Weighted clusters for the spin-1 bilinear-biquadratic model on the square-kagome lattice, J = (1, 1), b = −1

Spins 1 sit on the infinite square-kagome lattice (corner-sharing triangles around squares and octagons). Its 2D cell has six sites (A1, A2, B1 to B4), and B2(0,1) is B2 shifted by (0,1) cells. Each cell's twelve bonds form two symmetry classes:
class 1, J₁ = 1: A1–B1, A1–B2(0,1), A1–B3, A1–B4(0,1), A2–B1(−1,0), A2–B2(−1,0), A2–B3, A2–B4 (making a connected net)
class 2, J₂ = 1: B1–B2, B1–B3, B2–B4, B3–B4 (making squares)
H = Σ J [Sᵢ·Sⱼ + b (Sᵢ·Sⱼ)²] counts each bond once, with b = −1 and ħ = 1. Bound the ground-state energy per site, e.

Bounds are rounded outwards (lower ones down, upper ones up). Unless stated otherwise, gaps and percentages come from the printed numbers.

Let c₁, c₂ be the means of ⟨S·S⟩ over each class and q₁, q₂ those of ⟨(S·S)²⟩ over each class. Then e = (4/3)c₁ + (2/3)c₂ − (4/3)q₁ − (2/3)q₂. One bond has S·S = −2, −1, 1 at total spin 0, 1, 2, with levels −6, −2, 0. Term by term, e ≥ −2 × 6 = −12.0000.

Any state bounds e from above. These repeat a unit along the given cell vectors, perhaps with commuting or disjoint gates on top, so that interval arithmetic can evaluate them on the infinite lattice.
optimized unit | repeated by | e ≤
six unentangled spins | (1,0) (0,1) | −4.2857
two 10-site and one 4-site cluster | (2,−2) (1,1) | −5.3575
one 10-site, one 8-site and one 6-site cluster joined by six 3-site gates | (2,0) (0,2) | −5.6246

For Anderson's cluster bound, spread one cell's total couplings, 8 for c₁, 4 for c₂, −8 for q₁ and −4 for q₂, over the matching terms in a cluster, to make an operator W. Averaged over its symmetry copies, ⟨W⟩ = 6e in the ground state, so e ≥ λ/6 for its lowest eigenvalue λ. The weights can be tuned, and other terms added with weights that cancel over equivalent places, since neither changes that average. These are six of 46 clusters tried with tuned weights, each the best trade-off of bound and simplicity in its size range, except V, picked as a weaker contrast:
I, a triangle: A1, B1, B3
II, B1 with its four neighbours: B1, B2, B3, A1, A2(1,0)
III, a class-1 bond with its five neighbours: A1, B1, B3, B2, A2(1,0), B2(0,1), B4(0,1)
IV, A1 with its four neighbours and three further sites: A1, B1, B3, B2(0,1), B4(0,1), B1(0,1), B3(0,1), A2(0,1)
V, a class-2 square with its four neighbours: B1, B2, B4, B3, A1, A2, A1(0,−1), A2(1,0)
VI, a triangle with its six neighbours and one further site: A1, B1, B3, B2, B4, A1(0,−1), A2, A2(1,0), B2(0,1), B4(0,1)

The table has certified lower bounds on e, with the number of free weights in brackets. The gap is from a row's best bound to the best trial state's energy, relative to 2.9579, that state's depth below the infinite-temperature energy −8/3.
cluster | sites | bonds by class | equal weights | tuned weights | added pair terms | added four-site terms | gap | seconds
I | 3 | 2+1 | −6.6667 | none free | none free | not run | 35% | <0.1
II | 5 | 4+2 | −6.4672 | −6.2647 (2) | none free | none free | 22% | 0.1
III | 7 | 6+3 | −6.3686 | −5.9593 (14) | −5.9481 (20) | −5.9441 (35) | 11% | 2
IV | 8 | 6+5 | −6.4860 | −5.9490 (18) | −5.9232 (34) | −5.9078 (105) | 9.6% | 29
V | 8 | 8+4 | −6.1573 | none free | none free | none free | 18% | <0.1
VI | 10 | 10+5 | −6.1453 | −5.8640 (14) | −5.8400 (24) | not run | 7.3% | 24
On VI, tuned weights close 54% of the gap from −6.1453 and added pair terms 4.6%. The 7 sites of III beat the 8 of V by 0.2132.

Number the sites of VI from 1 to 10. Each row's terms share its weight evenly.
for | terms | equal weight | mean in a ground state of that W | tuned weight
c₁ | 1–2, 1–3 | 1.6 | −0.742 | 1.3
c₁ | 1–9, 1–10 | 1.6 | −0.167 | 1.4
c₁ | 2–8, 3–7 | 1.6 | −0.882 | 1.8
c₁ | 4–6, 5–6 | 1.6 | −0.872 | 1.2
c₁ | 4–8, 5–7 | 1.6 | −0.854 | 2.3
c₂ | 2–3 | 0.8 | −0.255 | 1.5
c₂ | 2–4, 3–5 | 1.6 | −0.134 | 1.1
c₂ | 4–5 | 0.8 | −0.126 | 0.1
c₂ | 9–10 | 0.8 | −1.659 | 1.3
q₁ | 1–2, 1–3 | −1.6 | 2.580 | −4.8
q₁ | 1–9, 1–10 | −1.6 | 1.911 | −2.3
q₁ | 2–8, 3–7 | −1.6 | 2.755 | −1.3
q₁ | 4–6, 5–6 | −1.6 | 2.736 | 0
q₁ | 4–8, 5–7 | −1.6 | 2.715 | 0.4
q₂ | 2–3 | −0.8 | 1.999 | −1.2
q₂ | 2–4, 3–5 | −1.6 | 1.903 | −2.6
q₂ | 4–5 | −0.8 | 1.892 | −0.8
q₂ | 9–10 | −0.8 | 3.659 | 0.6
Equal weights let q₂ be 1.892 on 4–5 but 3.659 on the equivalent 9–10. Tuning gives these two terms the weights −0.80 and 0.60, and both means become 2.351 in a mixture of the tuned W's lowest states. For total Sᶻ = 0, 1, 2, 3, 4, W's lowest levels are −35.1894, −35.1857, −35.1857, −34.8323, −34.1108, and no other sector goes below the least of them. With these rounded weights, interval Cholesky factorization proves W ≥ −35.1894, so e ≥ −5.8649. The table's −5.8640 comes from a separate certificate, with the weights tuned to seven decimals.

That optimum still tells apart operators that the lattice makes equivalent. Added terms equalize the sets (a), (b) and (c) in turn, each the best of up to four tried, using three of the ten further free weights.
set | added terms | mean just before its turn | weight
(a) | (S·S)² on 1–6 | 1.691 | −0.24
(a) | (S·S)² on 7–8 | 2.291 | 0.24
(b) | (S·S)² on 1–7, 1–8 | 1.679 | −0.67
(b) | (S·S)² on 6–7, 6–8 | 1.871 | 0.67
(c) | S·S on 1–7, 1–8 | 0.111 | −0.3
(c) | S·S on 6–7, 6–8 | 0.203 | 0.3
The 18 earlier weights are now 1.29, 1.99, 2.19, 0.64, 1.89, 1.41, 0.94, 0.26, 1.39, −4.5, −2.14, −0.48, −0.71, −0.17, −0.98, −2.65, −0.9, 0.53. With this rounding, W ≥ −35.0698, so e ≥ −5.8450, a gain of 0.0199. With unrounded weights, the three steps bring 59%, 22% and 19% of the gain. The table's −5.8400 comes from a separate certificate, with all 24 free weights tuned to seven decimals.

The best lower bound is the table's entry for VI with added pair terms, whose certificate isn't printed. So −5.8400 ≤ e ≤ −5.6246, which is 1.3389 to 1.5543 below the unentangled state's −4.2857. Diagonalizing 12 sites with periods (1,1) (1,−1) gives an uncertified −5.8085.
uncertified mean | optimum of cluster VI | best trial state | difference × coefficient in e
c₁ | −0.5731 | −0.4970 | 0.1015
c₂ | −0.5572 | −0.5803 | −0.0154
q₁ | 2.3584 | 2.2582 | 0.1336
q₂ | 2.3398 | 2.3462 | −0.0043
The last column adds up to 0.2154, which is cluster VI's gap.

Retuning cluster IV, without added terms, at other values of b gives these bounds, beside its uncertified means:
b | e ≥ | c₁ | c₂ | q₁ | q₂
−1.75 | −9.5486 | −0.55 | −0.59 | 2.39 | 2.43
−1.5 | −8.3463 | −0.56 | −0.59 | 2.39 | 2.43
−1.25 | −7.1461 | −0.56 | −0.60 | 2.38 | 2.42
−0.75 | −4.7569 | −0.58 | −0.62 | 2.36 | 2.41
−0.5 | −3.5740 | −0.60 | −0.64 | 2.33 | 2.38
0 | −1.5211 | −0.75 | −0.78 | 1.49 | 1.54
Used as a trial state at another b, the original ground state has energy e + ((4/3)q₁ + (2/3)q₂)(b + 1), which can't be below that row's bound. Since e ≤ −5.6246, b = 0 gives (4/3)q₁ + (2/3)q₂ ≥ (−1.5211 + 5.6246)/1 ≥ 4.103 and b = −1.75 gives (4/3)q₁ + (2/3)q₂ ≤ (−9.5486 + 5.6246)/(−0.75) ≤ 5.232.